Ground-state bootstrap of a Kerr oscillator with one- and two-photon driving

A bosonic mode a has, with no cut-off on the number of quanta,
  H = a†²a² − 2a†a + (a† + a) − (a†² + a²) + 0.25(a†²a + a†a²).
Bound its lowest eigenvalue E₀ on both sides.

Bounds, including derived ones, are rounded outwards (lower ones down, upper ones up). Widths and growth factors come from the printed numbers, and keep two significant digits.

Means are taken in a ground state, averaged over complex conjugation, so they are real. The equation of motion is
  [a, H] = 2a†a² + 0.5a†a + 0.25a² − 2a† − 2a + 1
For y(m, n) = ⟨a†ᵐaⁿ⟩, stationarity is the recursion
  2(m − n) y(m + 1, n + 1) + 0.25(m − 2n) y(m + 1, n) + 0.25(2m − n) y(m, n + 1) + 2n y(m + 1, n − 1) + (m − n)(m + n − 3) y(m, n) − 2m y(m − 1, n + 1) − 0.25n(n + 3) y(m, n − 1) + 0.25m(m + 3) y(m − 1, n) + n(n − 1) y(m, n − 2) − m(m − 1) y(m − 2, n) = 0
Some of its first cases, as ⟨[O, H]⟩ = 0, are
  O = a: 2⟨a†a²⟩ + 0.25⟨a²⟩ + 0.5⟨a†a⟩ − 4⟨a⟩ + 1 = 0
  O = a²: 4⟨a†a³⟩ + 0.5⟨a³⟩ + ⟨a†a²⟩ − 2⟨a²⟩ − 4⟨a†a⟩ + 2.5⟨a⟩ − 2 = 0
  O = a†a²: 2⟨a†²a³⟩ + 0.75⟨a†²a²⟩ + 2⟨a³⟩ − 4⟨a†a²⟩ − ⟨a²⟩ + 2.5⟨a†a⟩ − 2⟨a⟩ = 0
  O = a³: 6⟨a†a⁴⟩ + 0.75⟨a⁴⟩ + 1.5⟨a†a³⟩ − 6⟨a†a²⟩ + 4.5⟨a²⟩ − 6⟨a⟩ = 0
No operator lowers the ground energy, so ⟨O†[H, O]⟩ ≥ 0:
  O = a: −2⟨a†²a²⟩ − 0.75⟨a†a²⟩ + 2⟨a²⟩ + 2⟨a†a⟩ − ⟨a⟩ ≥ 0
  O = a†: 2⟨a†²a²⟩ + 0.75⟨a†a²⟩ − 2⟨a²⟩ + 2⟨a†a⟩ + 2⟨a⟩ − 2 ≥ 0
  O = a†a: −0.25⟨a†a²⟩ + 4⟨a²⟩ − ⟨a⟩ ≥ 0
  O = a²: −4⟨a†³a³⟩ − 1.5⟨a†²a³⟩ + 4⟨a†a³⟩ + 2⟨a†²a²⟩ − 2.5⟨a†a²⟩ + 2⟨a²⟩ ≥ 0
  O = a†²: 4⟨a†³a³⟩ + 1.5⟨a†²a³⟩ − 4⟨a†a³⟩ + 22⟨a†²a²⟩ + 9.5⟨a†a²⟩ − 10⟨a²⟩ + 16⟨a†a⟩ + 10⟨a⟩ − 4 ≥ 0

By themselves, squares O†O with O above degree 2 add nothing, since their leading terms can't cancel. They count in the rows that impose both ⟨O†O⟩ ≥ 0 and ⟨O†[H, O]⟩ ≥ 0. The table has the least and greatest ⟨H⟩ that the constraints allow, for all O up to a degree, from exactly checked semidefinite duals. The width between them is relative to 0.348, the best upper bound's gain over the best coherent state, whose energy is about −9.066.

constraints | free moments | lower | upper | width | seconds
squares only | 8 | −9.414501 | none | — | 0.01
both, degree 2 | 7 | −9.414501 | −0.339 | 26 | 0.03
both, degree 3 | 10 | −9.414440365 | −3.592 | 17 | 0.05
both, degree 4 | 13 | −9.414440304 | −9.414417 | 6.7×10⁻⁵ | 0.09
both, degree 5 | 16 | −9.414440304 | −9.414440303 | 2.9×10⁻⁹ | 0.2

A trial state with 70 oscillator states gives E₀ ≤ −9.414440303. With constraints left out at degree 4, and a looser tolerance that alone can cost up to 4×10⁻⁹, each bound's distance from the opposite end of the best interval, [−9.414440304, −9.414440303], grows by the factor in brackets:

restriction | lower | upper
O above degree 2 only annihilates | −9.414471 (×31000) | −8.359 (×45000)
O above degree 2 has at most one creation operator | −9.414440320 (×17) | −9.41421 (×9.9)
⟨O†[H, O]⟩ ≥ 0 only to degree 3, stationarity kept | −9.414440306 (×3.0) | −9.414393 (×2.0)
⟨O†O⟩ only to degree 3 | −9.414440310 (×7.0) | −7.091 (×1.0×10⁵)

With ⟨H⟩ at most the trial state's energy, the constraints bound other means, beside uncertified values.

mean of | certified at degree 4 | an optimum with squares only
a†a | [3.11475, 3.11476] | 3.11
a†²a² | [8.53349, 8.53350] | 8.53
a† + a | [−3.49355, −3.49354] | −3.49
a†² + a² | [5.66183, 5.66184] | 5.66

The best coherent state, rounded to a = −1.7, gives E₀ ≤ −9.064. The ratio ⟨a†²a²⟩/⟨a†a⟩² is in [0.8795, 0.8796], so the number distribution is narrower than Poisson's. The variance of a + a† is in [0.6864, 0.6866], below the vacuum's 1.